A sum of squares for eight Majorana fermions with five couplings

The γᵢ are Hermitian, with γᵢγⱼ + γⱼγᵢ = 2δᵢⱼ, and act on 16 states, of both fermion parities. A string is a Hermitian product such as iγ₁γ₂, and squares to 1. Enclose the lowest eigenvalue E₀ of
  (a) H = iγ₂γ₆ − 3γ₁γ₂γ₃γ₇ − 3γ₁γ₂γ₄γ₆ − 3γ₁γ₂γ₆γ₇ − 3γ₁γ₃γ₅γ₈
  (b) H = iγ₂γ₆ + 2γ₁γ₂γ₃γ₇ − γ₁γ₂γ₄γ₆ + 2γ₁γ₂γ₆γ₇ + γ₁γ₃γ₅γ₈

Bounds are rounded outwards (lower ones down, upper ones up). Unless stated otherwise, percentages come from the rounded numbers as printed.

(a) Giving each term its own lowest eigenvalue, E₀ ≥ −13. The aim is to write the energy as a constant plus squares A†A, whose means cannot be negative. Take
  A₁ = 9 − 6γ₁γ₂γ₄γ₆ − 3γ₁γ₂γ₆γ₇ − 6γ₁γ₃γ₅γ₈ − iγ₁γ₇
    A₁² = 163 − 108γ₁γ₂γ₄γ₆ − 54γ₁γ₂γ₆γ₇ − 108γ₁γ₃γ₅γ₈ − 18iγ₁γ₇ − 6iγ₂γ₆
  A₂ = 6 − 6γ₁γ₂γ₃γ₇ − 3γ₁γ₂γ₆γ₇ + iγ₁γ₇ + 2iγ₁γ₃γ₆γ₇
    A₂†A₂ = 86 − 72γ₁γ₂γ₃γ₇ − 36γ₁γ₂γ₆γ₇ + 12iγ₁γ₇ + 30iγ₂γ₆
Let W = 5A₁² + 7A₂†A₂, and compare it with the energy term by term:
operator | coefficient in W | in 180H
iγ₂γ₆ | 5·(−6) + 7·30 = 180 | 180
γ₁γ₂γ₃γ₇ | 7·(−72) = −504 | −540
γ₁γ₂γ₄γ₆ | 5·(−108) = −540 | −540
γ₁γ₂γ₆γ₇ | 5·(−54) + 7·(−36) = −522 | −540
γ₁γ₃γ₅γ₈ | 5·(−108) = −540 | −540
iγ₁γ₇ | 5·(−18) + 7·12 = −6 | 0
1 | 5·163 + 7·86 = 1417 | 0
So 180H = W − 1417 − 36γ₁γ₂γ₃γ₇ − 18γ₁γ₂γ₆γ₇ + 6iγ₁γ₇. As ⟨W⟩ ≥ 0 and no string's mean exceeds 1 in size, E₀ ≥ (−1417 − 36 − 18 − 6)/180 = −1477/180 ≥ −8.2056.

For an upper bound, start from the uniform mixture with γ₁γ₂γ₃γ₇ = γ₁γ₃γ₅γ₈ = 1. With c = cos θ and s = sin θ, U = exp(iθG/2) has U†PU = cP + i·sPG if P anticommutes with G. Apply U in turn for
  G = iγ₂γ₃γ₄γ₅γ₆γ₈, c₁ = 21/29, s₁ = −20/29
  G = iγ₃γ₆, c₂ = 12/13, s₂ = 5/13
  G = γ₁γ₃γ₆γ₇, c₃ = 40/41, s₃ = −9/41
Only products of the fixed strings have nonzero means in the starting state, so ⟨iγ₂γ₆⟩ = c₂s₃ = −108/533, ⟨γ₁γ₂γ₃γ₇⟩ = c₂c₃ = 480/533, ⟨γ₁γ₂γ₄γ₆⟩ = −s₁c₂ = 240/377, ⟨γ₁γ₂γ₆γ₇⟩ = s₂c₃ = 200/533, ⟨γ₁γ₃γ₅γ₈⟩ = c₁c₂ = 252/377. This gives ⟨H⟩ = −108/533 − 3·(480/533) − 3·(240/377) − 3·(200/533) − 3·(252/377) ≤ −7.9451.

Hence −8.2056 ≤ E₀ ≤ −7.9451, a gap of 3.3% of the trial energy's depth below the spectrum's mean (at 0). Numerically (uncertified) E₀ ≈ −8.0309, so the lower bound has 67% of the slack. Of the unrounded lower bound's slack in the ground state, in shares rounded to add up, the squares in turn hold 4%, 23%, and the leftover terms 73%.

(b) Term by term, E₀ ≥ −7. Take
  A₁ = 2iγ₂γ₆ − γ₁γ₂γ₃γ₇ − iγ₁γ₇ + 2iγ₁γ₃γ₆γ₇
    A₁†A₁ = 10 + 4γ₁γ₂γ₆γ₇ + 8γ₁γ₂γ₃γ₇ − 2iγ₂γ₃ + 4iγ₂γ₆
  A₂ = 2 + 4γ₁γ₂γ₆γ₇ − 2γ₄γ₇ + iγ₁γ₃γ₆γ₇ − 2γ₂γ₃γ₅γ₆γ₇γ₈
    A₂†A₂ = 29 + 16γ₁γ₂γ₆γ₇ − 16γ₁γ₂γ₄γ₆ + 8iγ₂γ₃ + 16γ₁γ₃γ₅γ₈
Let W = 4A₁†A₁ + A₂†A₂:
operator | in W | in 16H
iγ₂γ₆ | 4·4 = 16 | 16
γ₁γ₂γ₃γ₇ | 4·8 = 32 | 32
γ₁γ₂γ₄γ₆ | −16 | −16
γ₁γ₂γ₆γ₇ | 4·4 + 16 = 32 | 32
γ₁γ₃γ₅γ₈ | 16 | 16
iγ₂γ₃ | 4·(−2) + 8 = 0 | 0
1 | 4·10 + 29 = 69 | 0
So 16H = W − 69. As ⟨W⟩ ≥ 0, E₀ ≥ −69/16 = −4.3125.

For an upper bound, start from the uniform mixture with γ₁γ₂γ₃γ₇ = γ₁γ₃γ₅γ₈ = −1. Apply U in turn for
  G = iγ₃γ₆, c₁ = 4/5, s₁ = 3/5
  G = iγ₂γ₃γ₄γ₅γ₆γ₈, c₂ = 21/29, s₂ = 20/29
  G = γ₁γ₃γ₆γ₇, c₃ = 24/25, s₃ = 7/25
Then ⟨iγ₂γ₆⟩ = −c₁s₃ = −28/125, ⟨γ₁γ₂γ₃γ₇⟩ = −c₁c₃ = −96/125, ⟨γ₁γ₂γ₄γ₆⟩ = c₁s₂ = 16/29, ⟨γ₁γ₂γ₆γ₇⟩ = −s₁c₃ = −72/125, ⟨γ₁γ₃γ₅γ₈⟩ = −c₁c₂ = −84/145. This gives ⟨H⟩ = −28/125 + 2·(−96/125) − 16/29 + 2·(−72/125) − 84/145 ≤ −4.0430.

Hence −4.3125 ≤ E₀ ≤ −4.0430, a gap of 6.7% of the trial energy's depth below the spectrum's mean (at 0). Numerically E₀ ≈ −4.2992, so the upper bound has 95% of the slack. The squares hold 11%, 89%.